Delsarte–Yudin bounds for 54 axes on ℝP⁵ with the frame potential (1 − r²)^(5/2)

N = 54 undirected axes in ℝ⁶ act as classical particles. Two at an angle θ have the distance r = sin θ. The energy E sums (1 − r²)^(5/2) over all 1431 pairs, and E₀ is its minimum. Particles may coincide.

Bounds are rounded outwards (lower ones down, upper ones up). Gaps and the slack on the trial come from the printed bounds, and shares of the slack are rounded so that they add up.

With t = cos²θ, a pair has f(t) = t^(5/2). The zonal polynomials of ℝP⁵ are P₁ = (6t − 1)/5, P₂ = (80t² − 48t + 3)/35, P₃ = (112t³ − 120t² + 30t − 1)/21, P₄ = (2304t⁴ − 3584t³ + 1680t² − 240t + 5)/165, P₅ = (5632t⁵ − 11520t⁴ + 8064t³ − 2240t² + 210t − 3)/143, … By the addition theorem, each structure factor S_k = 1 + (1/27) Σ_pairs P_k(t) is a sum of squares. For h = Σ c_k P_k,
E = 1458 c₀ − 27 h(1) + Σ_pairs (f − h) + 27 Σ_(k≥1) c_k S_k,
so E₀ ≥ 1458 c₀ − 27 h(1) if h ≤ f and c₁, c₂, … ≥ 0. Numerically f = 0.0431 + 0.392 P₁ + 0.475 P₂ + 0.101 P₃ − 0.0146 P₄ + 0.00481 P₅ − 0.00212 P₆ + … The negative P₄ term rules out h = f.

Linear programs find h, and interval arithmetic proves h ≤ f. The dual optimum (uncertified) gives a particle w partners at each contact point t, and its first negative S_k shows the least degree worth trying next.
degree | t (w) with w ≥ 0.01 | f(t) | lower bound | next S_k ≤ −0.002 (k ≤ 14) | seconds
1 | 0.151 (53) | 0.009 | 12.6 | S₂ = −2.7 | 0.03
2 | 0 (26.1), 0.297 (26.9) | 0, 0.048 | 34.939 | S₅ = −0.22 | 0.03
5 | 0.005 (27), 0.302 (26) | 2×10⁻⁶, 0.05 | 35.231 | – | 0.03

The best of 300 descents has, numerically, 8 kinds of site, with t from 0 to 0.425. Its S_k start 0.0011, 0.0045, 0.34, 2.3, 0.19, 1.2. Its verified energy gives 35.231 ≤ E₀ ≤ 35.925. Random positions average 61.70, so the correlation energy (the amount that the upper bound saves) is 25.78. Relative to the correlation energy, the gap is 90% at degree 1, 3.8% at 2 and 2.7% at 5.

A short certificate is exactly
h = 0.03839 + 0.3349 P₁ + 0.3456 P₂ + 0.0495 P₅,
with h ≤ f proved on 15 subintervals. It has h(1) = 0.76839 against f(1) = 1, so E₀ ≥ 35.226. Its slack on the trial is 0.699. From unrounded values, the S_k supply 43.1% of that, including S₂ (6.1%) and S₅ (35.6%). The table shares out the rest, assigning the trial's pairs to the nearest local minimum of f − h.
t | P₁, P₂, P₅ | f | h | pairs | share of slack
0.005 | −0.194, 0.079, −0.014 | 2×10⁻⁶ | −2×10⁻⁶ | 706 | 3.0%
0.302 | 0.162, −0.12, −0.024 | 0.05012 | 0.05012 | 725 | 53.9%

The same h gives E₀ ≥ 0.019195N² − 0.384195N for every N.
N | lower | upper
52 | 31.925 | 32.585
53 | 33.556 | 34.243
54 | 35.226 | 35.925
55 | 36.934 | 37.657
56 | 38.680 | 39.449